Three lower bounds compared for a quartic single well

A particle on the line has H = −d²/dx² + V with V = 2x⁴ − x³/5 + x²/2 + 2x (ħ²/2m = 1). E₀ is its lowest energy. Bound E₀ by a solvable potential, by a factorization and by Temple's inequality.

Bounds are rounded outwards (lower ones down, upper ones up), and energy variances are rounded up. Gaps, percentages and ratios of misses come from the rounded numbers as printed.

The harmonic potential V₀ = 9x²/4 + 27x/16 has levels eₙ = (3/2)(2n + 1) − 81/256. Since
  V − V₀ + 9/16 = 2x⁴ − x³/5 − 7x²/4 + 5x/16 + 9/16 = 2(x² − x/20 − 1/2)² + (49/200)(x + 85/196)² + 103/6272 ≥ 0
min–max gives E₀ ≥ 303/256 − 9/16 = 159/256.

For real W(x), integrating ‖ψ′ + Wψ‖² by parts gives H = A†A + U, with A = d/dx + W and U = V + W′ − W². As A†A ≥ 0, E₀ ≥ inf U, and a number lies under U if the difference can be written with no negative term. With W = kx² + bx + a, U = (2 − k²)x⁴ − (2bk + 1/5)x³ + (−2ak − b² + 1/2)x² + (−2ab + 2k + 2)x + b − a², and inf U is largest near a = 0.466, b = 1.32 and k = −0.574. For W = −x²/2 + 5x/4 + 1/2,
  W′ = 5/4 − x and W² = x⁴/4 − 5x³/4 + 17x²/16 + 5x/4 + 1/4
  U = 7x⁴/4 + 21x³/20 − 9x²/16 − x/4 + 1
  U − 7/8 = 7x⁴/4 + 21x³/20 − 9x²/16 − x/4 + 1/8 = (7/4)(x² + 3x/10 − 1/4)² + (1/400)(x + 5/2)² + 61x²/400 ≥ 0
so E₀ ≥ 7/8 = 0.875.

Let E₁ be the next level. The harmonic potential V₀ = 4x² + 2x has levels eₙ = 2(2n + 1) − 1/4. Since
  V − V₀ + 9/5 = 2x⁴ − x³/5 − 7x²/2 + 9/5 = 2(x² − x/20 − 9/10)² + (9/200)(x − 2)² + x²/20 ≥ 0
min–max gives E₁ ≥ 23/4 − 9/5 = 79/20 > 19/5. If E₁ ≥ ρ, then (H − E₀)(H − ρ) ≥ 0, so a state of mean energy η < ρ and variance σ² gives Temple's bounds η − σ²/(ρ − η) ≤ E₀ ≤ η.

For ψ = (1 + 2x/5)φ with φ = e^(−(x + 1/2)²), (H − 1)ψ = (4x⁵/5 + 48x⁴/25 − 8x³/5 − 43x²/10 − 2x/5 + 4/5)φ. Averaging over the normalized φ², x is Gaussian with mean −1/2 and variance 1/4, so ⟨x⟩ = −1/2, ⟨x²⟩ = 1/2, ⟨x³⟩ = −1/2, ⟨x⁴⟩ = 5/8, ⟨x⁵⟩ = −13/16, ⟨x⁶⟩ = 19/16, ⟨x⁷⟩ = −29/16, ⟨x⁸⟩ = 191/64, ⟨x⁹⟩ = −655/128 and ⟨x¹⁰⟩ = 1187/128. Then
  ‖ψ‖² = ⟨4x²/25 + 4x/5 + 1⟩ = 2/25 − 2/5 + 1 = 17/25
  (ψ, (H − 1)ψ) = ⟨8x⁶/25 + 196x⁵/125 + 32x⁴/25 − 83x³/25 − 223x²/50 − 2x/25 + 4/5⟩ = 19/50 − 637/500 + 4/5 + 83/50 − 223/100 + 1/25 + 4/5 = 22/125
  ‖(H − 1)ψ‖² = ⟨16x¹⁰/25 + 384x⁹/125 + 704x⁸/625 − 1628x⁷/125 − 1824x⁶/125 + 1688x⁵/125 + 11421x⁴/500 + 22x³/25 − 168x²/25 − 16x/25 + 16/25⟩ = 1187/200 − 393/25 + 2101/625 + 11803/500 − 2166/125 − 2743/250 + 11421/800 − 11/25 − 84/25 + 8/25 + 16/25 = 6377/20000
so η = 1 + (22/125)/(17/25) = 107/85 and σ² = (6377/20000)/(17/25) − (22/85)² < 0.402. Thus E₀ ≥ 107/85 − 0.402/(19/5 − 107/85) > 1.100.

So 1.100 ≤ E₀ ≤ 1.259, a gap of 8.1% of the zero-point energy (1.96). Numerically (uncertified) E₀ ≈ 1.2275. On the same scale the lower bounds 0.621, 0.875 and 1.100 miss it by 31%, 18% and 6.5%, and the upper by 1.6%. Here Temple's inequality comes 0.3525/0.1275 ≈ 2.8 times closer than the factorization.